Bose–Hubbard model on the star lattice at filling 1/2

Each site of the infinite star lattice (the 3.12.12 tiling, whose triangles are joined by link bonds) holds any number of bosons, n = b†b. A site has 2 triangle bonds and 1 link bond.
H = −Σ_triangle K_ij − ½ Σ_link K_ij + Σ u_i, with K_ij = b_i†b_j + h.c. and u = n(n − 1).
Bound e, the lowest energy per site at mean density ⟨n⟩ = 1/2.

Bounds and percentage ranges are rounded outwards (lower ends down, upper ends up). Gaps and other percentages come from the printed numbers.

Anderson's bound writes H as a sum of overlapping cluster Hamiltonians h, each at least its lowest level. A chemical potential handles the density: replacing u by v = u + 2n shifts e by 1. Each h conserves N = Σ n, so small N can be diagonalized (levels at or near the minimum are rounded down, to certified floors). For the tail of large N, h is bounded by a sum of one-site floors, since ±K_ij ≤ n_i + n_j.
A triangle bond has h = −K₁₂ + 0.4(v₁ + v₂). On |1, 1⟩, |2, 0⟩ (symmetrized) it is [1.6, −2; −2, 2.4]. For N = 0…2 the lowest levels are 0, −0.2001, −0.04. For whole n the floor is 0.4n² − 0.6n ≥ 0.6n − 0.8 on each end, so h ≥ 0.6N − 1.6, which is at least 0.2 from N = 3 on.
A link bond has 1/2 times the h of a triangle bond.
So e ≥ −1 − 0.2001 + 1/2 × (−0.1001) ≥ −1.251.

For the star of bonds around a site, let h be 0.61u + n at the centre, plus the mean of 0.34u + 0.84n − K over its 2 triangle neighbours, plus 0.05u + 0.22n − 0.25K for its link neighbour. For N = 0…6 the lowest levels are 0, −0.117, −0.1197, −0.043, 0.102, 0.312, 0.585. For whole n the floor is 0.61n² − 0.86n ≥ 0.2n − 0.45 on the centre, 0.17n² − 0.25n ≥ 0.2n − 0.28 on each of 2 tips and 0.05n² − 0.08n ≥ 0.2n − 0.39 on one tip, so h ≥ 0.2N − 1.4, which is at least 0 from N = 7 on. The stars add up to H with u replaced by u + 2.06n, so e ≥ −1.03 − 0.1197 ≥ −1.150.

Trial states bound e from above. The best Gutzwiller product of one-site states that was found has probabilities P(0), P(1), … ≈ 0.567, 0.369, 0.060, 0.004, <0.001, … with |⟨b⟩| = 0.69. From its unrounded amplitudes, on-site energy 0.143 and hopping −1.206 give e ≤ −1.063. Products of clusters of 2 sites, holding 1/3 of the triangle bonds and 1/3 of the link bonds, give −1.067. Those of 3 sites, holding all the triangle bonds, give −1.088.

In the table, a cluster's bonds first have equal weights within a class, each with its share of its ends. Then each u, n and bond gets its own weight. The chemical potential is optimized for every entry. Sectors up to the listed N (lower for a row's smaller clusters) are certified one by one, on symmetric states, which hold the lowest level by Perron–Frobenius. A double star is a bond and every bond that touches it. A star's rim is the bonds among its tips. 'With all neighbours' adds every adjacent site, and all bonds among them. A ball of radius 2 has the sites within two steps of one, and their bonds. An asterisk means that the tail's floor is reached, so a higher N could do better. Gaps from the reweighted bounds to −1.088 are relative to T = 1.20, the size of the hopping energy in the cluster product.
clusters | sites | N ≤ | states in the largest sector | e ≥ (equal) | e ≥ (reweighted) | gap | seconds
bonds | 2, 2 | 24 | 13 | −1.251 | −1.251 | 14% | 0.2
triangles + link bonds | 3, 2 | 5 | 5 | −1.176 | −1.161 | 6.1% | 0.05
stars | 4 | 6 | 50 | −1.151 | −1.150 | 5.2% | 0.08
stars with their rims | 4 | 6 | 50 | −1.151 | −1.150 | 5.2% | 0.09
double stars | 5, 6 | 9 | 364 | −1.130 | −1.126 | 3.2% | 0.8
triangles with all neighbours | 6 | 13 | 1512 | −1.126 | −1.126 | 3.2% | 0.7
bonds with all neighbours | 5, 6 | 9 | 364 | −1.132 | −1.126 | 3.2% | 0.5
balls of radius 2 | 8 | 17 | 103323 | −1.123 | −1.116* | 2.3% | 67

For the balls of radius 2, leaving the weights of n, of u or of the bonds unoptimized gives −1.120, −1.120 or −1.122. With all weights free, also making equivalent sites agree on every P(n) up to n = 4 adds nothing visible. Thus −1.116 ≤ e ≤ −1.088, and the Gutzwiller bound is too high by 2.0% to 4.5% of T.

With the hopping scaled by s, using reweighted triangles with all neighbours:
s | e ≥ | Gutzwiller e ≤ | its largest |⟨b⟩|
1/4 | −0.242 | −0.205 | 0.63
1/2 | −0.526 | −0.473 | 0.67
3/4 | −0.823 | −0.764 | 0.69
5/4 | −1.432 | −1.366 | 0.70
3/2 | −1.740 | −1.672 | 0.70
2 | −2.358 | −2.287 | 0.70
As e is concave in s, the true hopping energy at s = 1 is at least (−2.358 + 1.088)/1 = −1.27 and at most (−1.088 + 0.242)/0.75 = −1.128.